Three electrons in a row of four wells, in one dimension

Three electrons (ħ = m = 1) move in the continuum on the whole line, in the potential v(x) = −4 exp(−(x + 4.5)²/0.5625) − 4 exp(−(x + 1.5)²/0.5625) − 4 exp(−(x − 1.5)²/0.5625) − 5 exp(−(x − 4.5)²/0.5625). They have the softened Coulomb repulsion w(r) = 1/√(r² + 0.25). E is the lowest doublet, and E′ the lowest quartet.

Bounds, including those on v, orbital energies and Onsager's cost, are rounded outwards (lower ones down, upper ones up). Gaps come from the printed numbers.

Cutting the line at ±8 with Neumann conditions can only lower E, and v ≥ −0.001 outside. With one, two or three electrons out there, their repulsion dropped and the rest bounded as below, the energy is at least −5.572 − 0.001 = −5.573, −3.228 − 2 × 0.001 = −3.230 or −3 × 0.001 = −0.003. So a lower bound for |x| < 8 holds on the whole line, up to −5.573.

Inside the cuts, orbitals 1 to 4 have energies of at least −3.228, −2.478, −2.451, −2.422. Dropping w gives E ≥ −2 × 3.228 − 2.478 = −8.934.

Onsager: w is positive definite, so the three electrons with countercharges 0.6, 0.5, 0.4 and 1.1 at −4.5, −1.5, 1.5 and 4.5 have energy ≥ 0, self-terms included. In place of their repulsion, v gains 0.6w(|x + 4.5|) + 0.5w(|x + 1.5|) + 0.4w(|x − 1.5|) + 1.1w(|x − 4.5|), at a cost of ½(3 + 0.6² + 0.5² + 0.4² + 1.1²)w(0) + 0.94w(3) + 0.79w(6) + 0.66w(9) ≤ 5.494. The new levels inside the cuts give E ≥ −2 × 1.185 − 1.146 − 5.494 = −9.010, worse than dropping w.

A preliminary trial state gives E ≤ −7.52. Bazley's inequality w ≥ P[P(w + c)⁻¹P]⁻¹P − c holds for any projection P and shift c > 0. If P keeps the orbital products with energy under the cutoff −7.52 + 3c, all others stay at or above −7.52, and a finite matrix gives the bound. Projected singly, the pairs in the orbitals (1,1,2), even or odd under exchange, would trade means for harmonic means:
pair | number | ⟨w⟩ | 1/⟨1/(w + 0.02)⟩ − 0.02
(1,1) even | 1 | 1.503 | 1.366
(1,2) odd | 1.5 | 0.199 − 0.0003 ≈ 0.199 | 0.169
(1,2) even | 0.5 | 0.199 + 0.0003 ≈ 0.199 | 0.169
First order is about −8.934 + 1.503 + 1.5 × 0.199 + 0.5 × 0.199 ≈ −7.033. The cutoff −7.46 keeps twelve doublets and gives −7.542. The best trial state's main configurations in the first eight orbitals have these uncertified weights.
orbitals | energy | in that matrix's lowest state | in the best trial state
(1,2,3) | −3.228 − 2.478 − 2.451 = −8.157 | 0.4709 | 0.4118
(1,2,2) | −3.228 − 2 × 2.478 = −8.184 | 0.1837 | 0.2201
(1,2,4) | −3.228 − 2.478 − 2.422 = −8.128 | 0.1655 | 0.1597
(1,3,3) | −3.228 − 2 × 2.451 = −8.130 | 0.1122 | 0.1340
(1,3,4) | −3.228 − 2.451 − 2.422 = −8.101 | 0.0558 | 0.0623
(1,4,4) | −3.228 − 2 × 2.422 = −8.072 | 0.0050 | 0.0057
(1,1,3) | −2 × 3.228 − 2.451 = −8.907 | 0.0034 | 0.0026
all others | – | 0.0035 | 0.0038

Rayleigh–Ritz with walls at ±8 gives upper bounds, and gaps are relative to w's effect, 1.41.
c | cutoff | Neumann states | lower | upper | gap | time
0.02 | −7.46 | 12 | −7.542 | −7.524 | 1.3% | 50 ms
0.5 | −6.02 | 36 | −7.5317 | −7.5260 | 0.40% | 60 ms
1 | −4.52 | 126 | −7.52802 | −7.52741 | 0.043% | 70 ms
2 | −1.52 | 432 | −7.527670 | −7.527615 | 0.0039% | 0.20 s
3 | 1.48 | 1056 | −7.527649 | −7.527623 | 0.0018% | 0.87 s
With fewer states, Neumann cuts at ±5 give −8.848 inside but only −10.248 outside, and walls there give −6.353. Neumann cuts at ±6 give −7.563 inside and −5.695 outside, and walls there give −7.493. Altogether −7.527649 ≤ E ≤ −7.527623.

The same method encloses the other state.
state | bound without w (inside the cuts) | main orbitals and weight | lower | upper | minus E
lowest quartet | −8.157 | (1,2,3), 77% | −7.526425 | −7.526410 | [0.001198, 0.001239]

Other repulsions give:
w | E | E′ − E
0.1/√(r² + 0.25) | [−8.74928, −8.74892] | [0.66038, 0.66076]
0.25/√(r² + 0.25) | [−8.4865, −8.4846] | [0.49143, 0.49335]
0.5/√(r² + 0.25) | [−8.0596, −8.0540] | [0.21727, 0.22289]
1.5/√(r² + 0.25) | [−7.21833, −7.21829] | [0.00048, 0.00055]